A wire with five sharp bends

A hard-walled strip of width 1 has mitred corners. Its centre line comes from infinity, turns 90° left at A, runs 3, turns 45° left at B, runs 3, turns 135° right at C, runs 2.5, turns 60° left at D, runs 1, turns 45° left at E, and goes on for ever. Bound the eigenvalues λₙ of −∇² below the continuum's edge π².

Bounds are rounded outwards (lower ones down, upper ones up), and the sector's radius is rounded down. Gaps and binding energies come from the printed numbers.

A 45° sector of radius 2.613 fits into the outer corner at C, out to the inner corner. The first zero of J₄ is below 7.589, so λ₁ ≤ (7.589/2.613)² ≤ 8.436, which is already below the edge.

Let the two leads start 1/4 beyond the first and last inner corners. Cut each lead off. A hard wall at the cut raises the levels. A Robin wall with the coefficient κ = √(t − ε), where t is that lead's threshold, can only lower any level that lies below the energy ε. With ε at the edge, finite elements (Lehmann–Goerisch from below, Ritz from above) bracket the count:

lead kept, in widths | Robin levels ≥ | hard levels ≤ | count | time
0 | 6.972, 8.726, 9.537, 10.16 | 6.976, 9.877 | 1 to 3 | 0.4 s
1/2 | 6.972, 8.980, 9.612, 10.15 | 6.975, 9.464, 10.06 | 2 to 3 | 0.4 s
3/2 | 6.972, 9.126, 9.675, 10.13 | 6.975, 9.212, 9.834, 10.19 | 3 | 0.5 s

Putting ε at each level gives the lower bounds below, and trial tails that decay at the rate κ give the upper ones. Binding is the edge minus the upper bound.

n | κ | lower | upper | binding/edge | gap/binding
1 | 1.701 | 6.97410 | 6.97429 | 29.3% | 0.0066%
2 | 0.8381 | 9.16588 | 9.16662 | 7.12% | 0.11%
3 | 0.3758 | 9.72820 | 9.72829 | 1.43% | 0.064%

So exactly three levels lie below the edge. By the same method, a lone bend has its lowest level in [9.8208, 9.8210] at 45°, [9.7195, 9.7199] at 60°, [9.1690, 9.1702] at 90° and [6.9769, 6.9784] at 135°. So by the upper bounds λ₁ binds 1.00 times as strongly as the sharpest bend alone. The table gives the trial probabilities (uncertified).

n | AB | BC | CD | DE | both ends
1 | <0.1% | 49.8% | 50.0% | 0.2% | <0.1%
2 | 50.0% | 0.6% | <0.1% | <0.1% | 49.4%
3 | 0.2% | 1.6% | 18.0% | 32.3% | 47.9%